Charge transfer with five strictly correlated electrons on 11 sites of a triangular lattice

A finite lattice model has five electrons, at most one per site. Along two unit vectors at 60°, the sites are A (1,0), B (0,1), C (5,0), D (6,0), E (4,1), F (5,1), G (6,1), H (4,2), J (5,2), K (6,2), L (5,3):

   A       C D
  B       E F G
           H J K
              L

The Coulomb pair energy 36/r is rounded to w = 36, 21, 18, 14, 12, 10, 9, 8, 8, 7, 7, 6, 6, 6, 6, 5 at squared distances r² = 1, 3, 4, 7, 9, 13, 16, 19, 21, 25, 28, 31, 36, 37, 39, 43. For 0 ≤ x ≤ 0.75 the mean occupations are ρ = A 0.75 − x, B 0.15 + x, C 0.3, D x, E 0.55, F 0.5, G 0.4, H 0.55, J 0.75 − x, K 0.55, L 0.5. A plan is a mixture of configurations (lists of occupied sites) with these means, and V(x) is the least mean repulsion of any plan.

The pair energies are
   B C  D  E  F  G  H  J  K  L
A 36 9  7 10  8  6  8  7  6  6
B    8  6  9  7  6  8  6  5  6
C      36 36 36 21 21 18 14 12
D         21 36 36 18 21 18 14
E            36 18 36 21 14 14
F               36 36 36 21 18
G                  21 36 36 21
H                     36 18 21
J                        36 36
K                           36

Lower bounds. For a potential u on the sites, let c be the least of repulsion minus summed u over the 462 configurations. Averaging over a plan gives V(x) ≥ c + Σ u_i ρ_i(x), a line of slope u_B + u_D − u_A − u_J. Each u below is optimal at the stated x, and a configuration that attains c is in brackets.
1. At x = 0, u = (4, 0, 59, 55, 74, 94, 77, 87, 101, 74, 71) has c = 146 − 298 = −152 (ACGHL) and Σuρ = 339 − 50x, so V ≥ 187 − 50x.
2. At x = 0.75, u = (1, 0, 68, 74, 69, 89, 73, 69, 73, 61, 55) has c = 146 − 266 = −120 (ACGHL) and Σuρ = 286.55, so V ≥ 166.55.
3. Lines 1 and 2 cross at x ≈ 0.41, where u = (2, 0, 63, 62, 76, 96, 69, 82, 86, 60, 57) has c = 146 − 273 = −127 (ACGHL) and Σuρ = 308.9 − 26x, so V ≥ 181.9 − 26x.
4. Lines 1 and 3 cross at x ≈ 0.21, where u = (4, 0, 55, 56, 70, 90, 65, 82, 87, 62, 58) has c = 146 − 264 = −118 (ACGHL) and Σuρ = 302.45 − 35x, so V ≥ 184.45 − 35x.
5. Lines 2 and 3 cross at x ≈ 0.59, where u = (1, 0, 70, 69, 76, 96, 73, 76, 80, 61, 55) has c = 146 − 275 = −129 (ACGHL) and Σuρ = 303.6 − 12x, so V ≥ 174.6 − 12x.
6. Lines 1 and 4 cross at x = 0.17, where u = (4, 0, 54, 55, 69, 89, 73, 82, 96, 70, 66) has c = 146 − 279 = −133 (ACGHL) and Σuρ = 319.45 − 45x, so V ≥ 186.45 − 45x.
7. Lines 3 and 4 cross at x ≈ 0.28, where u = (3, 0, 59, 60, 74, 94, 69, 82, 86, 61, 57) has c = 146 − 270 = −124 (ACGHL) and Σuρ = 306.9 − 29x, so V ≥ 182.9 − 29x.
8. Lines 3 and 5 cross at x ≈ 0.52, where u = (2, 0, 68, 67, 77, 98, 71, 80, 85, 61, 58) has c = 146 − 279 = −133 (ACGHL) and Σuρ = 311.95 − 20x, so V ≥ 178.95 − 20x.
9. Lines 2 and 5 cross at x ≈ 0.67, where u = (1, 0, 63, 69, 69, 89, 73, 69, 73, 61, 55) has c = 146 − 261 = −115 (ACGHL) and Σuρ = 285.05 − 5x, so V ≥ 170.05 − 5x.
10. Lines 1 and 6 cross at x = 0.11, where u = (4, 0, 55, 55, 70, 90, 73, 83, 97, 70, 67) has c = 146 − 282 = −136 (ACGHL) and Σuρ = 322.6 − 46x, so V ≥ 186.6 − 46x.
11. Lines 4 and 7 cross at x ≈ 0.26, where u = (4, 0, 59, 60, 74, 94, 69, 82, 87, 62, 58) has c = 146 − 272 = −126 (ACGHL) and Σuρ = 309.45 − 31x, so V ≥ 183.45 − 31x.
12. Lines 3 and 7 cross at x ≈ 0.33, where u = (2, 0, 59, 60, 74, 94, 69, 82, 86, 60, 57) has c = 146 − 269 = −123 (ACGHL) and Σuρ = 305.6 − 28x, so V ≥ 182.6 − 28x.
13. Lines 3 and 8 cross at x ≈ 0.49, where u = (2, 0, 67, 66, 77, 99, 72, 82, 88, 62, 59) has c = 146 − 282 = −136 (ACGHL) and Σuρ = 316.95 − 24x, so V ≥ 180.95 − 24x.
14. Lines 5 and 8 cross at x ≈ 0.54, where u = (2, 0, 68, 67, 77, 97, 71, 79, 83, 61, 57) has c = 146 − 277 = −131 (ACGHL) and Σuρ = 308.9 − 18x, so V ≥ 177.9 − 18x.

Upper bounds. At both ends, and wherever the highest line changes, a plan attains it:
x = 0: 0.2 ACHJK + 0.15 AEFJK + 0.15 BEFJK + 0.1 AEGHL + 0.1 AEGJL + 0.1 AFGHL + 0.1 CGHJL + 0.05 AEFJL + 0.05 AFHKL costs 0.2·173 + 0.15·195 + 0.15·191 + 0.1·161 + 0.1·175 + 0.1·181 + 0.1·243 + 0.05·192 + 0.05·178 = 187.
Lines 1 and 10, x = 0.4/4 = 0.1: 0.25 BEFJK + 0.2 ACGHL + 0.1 ACHJK + 0.1 AEGJL + 0.1 AFGHL + 0.1 DEHJK + 0.05 AEFJK + 0.05 AEFJL + 0.05 AFHKL costs 0.25·191 + 0.2·146 + 0.1·173 + 0.1·175 + 0.1·181 + 0.1·239 + 0.05·195 + 0.05·192 + 0.05·178 = 182.
Lines 10 and 6, x = 0.15: 0.3 BEFJK + 0.25 ACGHL + 0.1 AFGHL + 0.1 DEHJK + 0.05 ACHJK + 0.05 ADEJL + 0.05 AEFJK + 0.05 AEGJL + 0.05 AFHKL costs 0.3·191 + 0.25·146 + 0.1·181 + 0.1·239 + 0.05·173 + 0.05·157 + 0.05·195 + 0.05·175 + 0.05·178 = 179.7.
Lines 6 and 4, x = 2/10 = 0.2: 0.3 ACGHL + 0.3 BEFJK + 0.1 AFGHL + 0.1 DEHJK + 0.05 ADEJL + 0.05 AEFJK + 0.05 AFHKL + 0.05 BDEJK costs 0.3·146 + 0.3·191 + 0.1·181 + 0.1·239 + 0.05·157 + 0.05·195 + 0.05·178 + 0.05·157 = 177.45.
Lines 4 and 11, x = 1/4 = 0.25: 0.35 BEFJK + 0.3 ACGHL + 0.1 AFGHL + 0.05 ADEJL + 0.05 ADFHK + 0.05 BDEJK + 0.05 DEHJK + 0.05 DEHKL costs 0.35·191 + 0.3·146 + 0.1·181 + 0.05·157 + 0.05·176 + 0.05·157 + 0.05·239 + 0.05·210 = 175.7.
Lines 11 and 7, x = 0.55/2 = 0.275: 0.325 BEFJK + 0.3 ACGHL + 0.1 BDEJK + 0.075 AFGHL + 0.05 ADFHL + 0.05 DEHJK + 0.05 DEHKL + 0.025 ADFHK + 0.025 AEFGL costs 0.325·191 + 0.3·146 + 0.1·157 + 0.075·181 + 0.05·172 + 0.05·239 + 0.05·210 + 0.025·176 + 0.025·173 = 174.925.
Lines 7 and 12, x = 0.3: 0.3 ACGHL + 0.3 BEFJK + 0.1 BDEJK + 0.05 ADFHL + 0.05 AEFGL + 0.05 AFGHL + 0.05 BDFHK + 0.05 DEHJK + 0.05 DEHKL costs 0.3·146 + 0.3·191 + 0.1·157 + 0.05·172 + 0.05·173 + 0.05·181 + 0.05·173 + 0.05·239 + 0.05·210 = 174.2.
Lines 12 and 3, x = 0.7/2 = 0.35: 0.3 ACGHL + 0.25 BEFJK + 0.15 BDFHK + 0.1 AEFGL + 0.05 BDEJK + 0.05 BDEJL + 0.05 DEHJK + 0.05 DEHKL costs 0.3·146 + 0.25·191 + 0.15·173 + 0.1·173 + 0.05·157 + 0.05·154 + 0.05·239 + 0.05·210 = 172.8.
Lines 3 and 13, x = 0.95/2 = 0.475: 0.175 ACGHL + 0.175 BDEJK + 0.15 BDFHK + 0.125 BCFHK + 0.125 BEFGL + 0.1 AEFGL + 0.05 BDEJL + 0.05 DEHJK + 0.05 DEHKL costs 0.175·146 + 0.175·157 + 0.15·173 + 0.125·174 + 0.125·171 + 0.1·173 + 0.05·154 + 0.05·239 + 0.05·210 = 169.55.
Lines 13 and 8, x = 2/4 = 0.5: 0.2 BDEJK + 0.15 ACGHL + 0.15 BCFHK + 0.15 BDFHK + 0.1 AEFGL + 0.1 BEFGL + 0.05 BDEJL + 0.05 DEGHL + 0.05 DEHKL costs 0.2·157 + 0.15·146 + 0.15·174 + 0.15·173 + 0.1·173 + 0.1·171 + 0.05·154 + 0.05·220 + 0.05·210 = 168.95.
Lines 8 and 14, x = 1.05/2 = 0.525: 0.225 BDEJK + 0.175 ACGHL + 0.15 BDFHK + 0.125 BCFHK + 0.125 BEFGL + 0.05 AEFGL + 0.05 BDEFL + 0.05 DEGHL + 0.05 DEHKL costs 0.225·157 + 0.175·146 + 0.15·173 + 0.125·174 + 0.125·171 + 0.05·173 + 0.05·167 + 0.05·220 + 0.05·210 = 168.45.
Lines 14 and 5, x = 3.3/6 = 0.55: 0.2 ACGHL + 0.2 BDEJK + 0.15 BDFHK + 0.15 BEFGL + 0.1 BCFHK + 0.05 BDEFL + 0.05 BDEHK + 0.05 DEFKL + 0.05 DEGHL costs 0.2·146 + 0.2·157 + 0.15·173 + 0.15·171 + 0.1·174 + 0.05·167 + 0.05·153 + 0.05·228 + 0.05·220 = 168.
Lines 5 and 9, x = 4.55/7 = 0.65: 0.2 BCGHL + 0.2 BDEFK + 0.15 BDFHK + 0.1 ACGHL + 0.1 BDEJK + 0.05 BDEFL + 0.05 BDEHK + 0.05 BEFGL + 0.05 DEFKL + 0.05 DEGHL costs 0.2·145 + 0.2·173 + 0.15·173 + 0.1·146 + 0.1·157 + 0.05·167 + 0.05·153 + 0.05·171 + 0.05·228 + 0.05·220 = 166.8.
Lines 9 and 2, x = 3.5/5 = 0.7: 0.25 BCGHL + 0.25 BDEFK + 0.15 BDFHK + 0.05 ACGHL + 0.05 BDEFL + 0.05 BDEGL + 0.05 BDEHK + 0.05 BDEJK + 0.05 DEFKL + 0.05 DEGHL costs 0.25·145 + 0.25·173 + 0.15·173 + 0.05·146 + 0.05·167 + 0.05·151 + 0.05·153 + 0.05·157 + 0.05·228 + 0.05·220 = 166.55.
x = 0.75: 0.25 BCGHL + 0.25 BDEFK + 0.15 BDFHK + 0.1 BDEGL + 0.05 BCDHK + 0.05 BDEFL + 0.05 BDEHK + 0.05 DEFKL + 0.05 DEGHL costs 0.25·145 + 0.25·173 + 0.15·173 + 0.1·151 + 0.05·152 + 0.05·167 + 0.05·153 + 0.05·228 + 0.05·220 = 166.55.
Mixing neighbouring plans attains it in between, so V is exact throughout. Its greatest sag below its end-to-end chord is 4.66, and relative to that the largest gap was 101% with 2 lines, 21% with 3 or 4, 6.4% with 5, 3.8% with 6 or 7, 3.1% with 8, 0.86% with 9 and 0.80% with 10 to 13.

At a kink two potentials are optimal, so their difference stops a combination of counts n from fluctuating:
x | slope | in every optimal plan
0.1 | −50 → −46 | n(ABD) = 1
0.15 | −46 → −45 | n(ABDGK) = 2
0.2 | −45 → −35 | 10n(J) + 9n(GKL) + n(ABH) = 20, and also n(ABHJ) = 2
0.25 | −35 → −31 | n(CDEFG) = 2
0.275 | −31 → −29 | n(AJKL) = 2
0.3 | −29 → −28 | n(AK) = 1
0.35 | −28 → −26 | 2n(C) + n(DEF) = 2
0.475 | −26 → −24 | 4n(CD) + 3n(FG) + 2n(JKL) + n(E) = 9
0.5 | −24 → −20 | 2n(CD) + n(ABE) − n(H) − 2n(J) = 2
0.525 | −20 → −18 | 2n(J) + n(FHL) = 2
0.55 | −18 → −12 | 3n(CDG) + n(BK) − n(L) − 2n(HJ) = 3, and also n(AEFHJ) = 2
0.65 | −12 → −5 | n(CEFHJ) = 2
0.7 | −5 → 0 | n(CD) = 1
For any bias b between −45 and −35, V(x) − bx is least at x = 0.2.